Glauber dynamics of the Ising model with mixed couplings on the square–octagon lattice

Every site of the square–octagon lattice (each site has 2 square bonds and 1 linking bond) has a spin + or −. A configuration's weight has a factor 1/4 per square bond with equal spins and 6/5 per linking bond with equal spins. At rate 1 each site is redrawn given the rest. Bound the generator's least nonzero decay rate Δ, for all large periodic systems whose sides are multiples of 6 cells.

All bounds and ranges are rounded outwards (lower limits down, upper ones up). The percentage width comes from the printed bounds.

Dobrushin's bound. A one-site difference between two coupled copies heals at rate 1. It spreads to a neighbour no faster than its influence, the total variation by which it changes that neighbour's law. So Δ ≥ 1 − Σ influence. Throughout, outside neighbours are treated as independent, even if shared or adjacent, which only adds cases. A site's law, as one neighbour (the partner) changes, with one row for each value of its odds:
other neighbours | odds +:− without the partner | P(+) if the partner is +, − | influence
square bond:
square +, linking + | 3:10 | 3/43, 6/11 | 225/473
square +, linking − | 5:24 | 5/101, 5/11 | 450/1111
square −, linking + | 24:5 | 6/11, 96/101 | 450/1111
square −, linking − | 10:3 | 5/11, 40/43 | 225/473
linking bond:
square ++ | 1:16 | 3/43, 5/101 | 88/4343
square +− | 1:1 | 6/11, 5/11 | 1/11
square −− | 16:1 | 96/101, 40/43 | 88/4343
Here 1 − (2·225/473 + 1·1/11) is about −0.042, so it fails.

Pairs. Minus the generator is a sum H of projectors hₓ = 1 − (conditional average over site x), which commute unless adjacent, so H² ≥ H + Σ{h,h′} over bonds. Also {h,h′} ≥ −c(h + h′), with c the two sites' maximal correlation given the rest. The largest distinct values:
bond | their odds without each other | joint weights | c²
square | 3:10, 3:10 | [[9,120], [120,100]] | 13500²/(129·220·129·220) = 50625/223729
linking | 1:1, 1:1 | [[6,5], [5,6]] | 11²/(11·11·11·11) = 1/121
So the largest c on each bond equals the largest influence, and this gains nothing on Dobrushin.

The coefficient of h may depend on the other sites, which h leaves alone. An exact check shows {h,h′} + ah + a′h′ ≥ 0 with these a, listed by the site's odds without its partner, for partner +, −:
square bond: 3:10 → 0.476, 0.476; 5:24 → 0.443, 0.402; 24:5 → 0.402, 0.443; 10:3 → 0.476, 0.476
linking bond: 1:16 → 0.017, 0.083; 16:1 → 0.083, 0.017; 1:1 → 0.091, 0.091
Over its bonds, a site's a add up to 2·0.476 + 0.017 = 0.969 amid square ++, linking +; 0.476 + 0.402 + 0.091 = 0.969 amid square +−, linking +; 2·0.443 + 0.083 = 0.969 amid square ++, linking −; 0.402 + 0.476 + 0.091 = 0.969 amid square +−, linking −; 2·0.443 + 0.083 = 0.969 amid square −−, linking +; 2·0.476 + 0.017 = 0.969 amid square −−, linking −. The largest possible sum is 0.969, so Δ ≥ 0.031.

Clusters. A semidefinite program shares the products in H² among the bonds and the connected sets of k sites, so that each set's Σb{h,h′} + Σah is ≥ 0 for every boundary. Then Δ ≥ 1 − Σa, summed over the sets that contain a site.
k | shapes | boundary cases | Δ ≥ (each a constant) | Δ ≥ (each a depends on the neighbours) | unknowns in the latter | seconds
2 | 2 | 16 | fails (≈ −0.042) | 0.0317 | 14 | 0.01
3 | 2 | 60 | 0.00973 | 0.0489 | 55 | 0.07
4 | 5 | 157 | 0.0512 | 0.0774 | 120 | 1
5 | 6 | 452 | 0.0644 | 0.0802 | 254 | 20
Without the positive products of non-neighbours, k = 5 gives 0.0717.

Upper bound. Δ ≤ ⟨H²⟩/⟨H⟩ for any test function. Take Σεₓuₓ, with u = 1, −1 on +, − and ε changing sign across square bonds only. With dₓ = hₓuₓ, the ratio is 1 + 2Σ_bonds Re(ε*ε′)⟨dd′⟩/Σ_sites |ε|²⟨d²⟩. Each average lies between its extremes over all boundary conditions of a surrounding patch:
patch | ⟨d²⟩ | ⟨dd′⟩ square | ⟨dd′⟩ linking | Δ ≤
6 sites (0.01 s) | 0.349 to 0.367 | 0.152 to 0.163 | −0.0374 to −0.0101 | 0.145
10 sites (0.02 s) | 0.356 to 0.363 | 0.153 to 0.162 | −0.0121 to −0.0116 | 0.126
14 sites (0.04 s) | 0.357 to 0.363 | 0.157 to 0.159 | −0.0121 to −0.0117 | 0.103
20 sites (0.7 s) | 0.359 to 0.362 | 0.157 to 0.159 | −0.0121 to −0.0117 | 0.101
Per cell, the last is 1 + (−8·0.157 − 4·0.0117)/(4·0.362). So 0.0802 ≤ Δ ≤ 0.101, a width of 21% of the upper bound.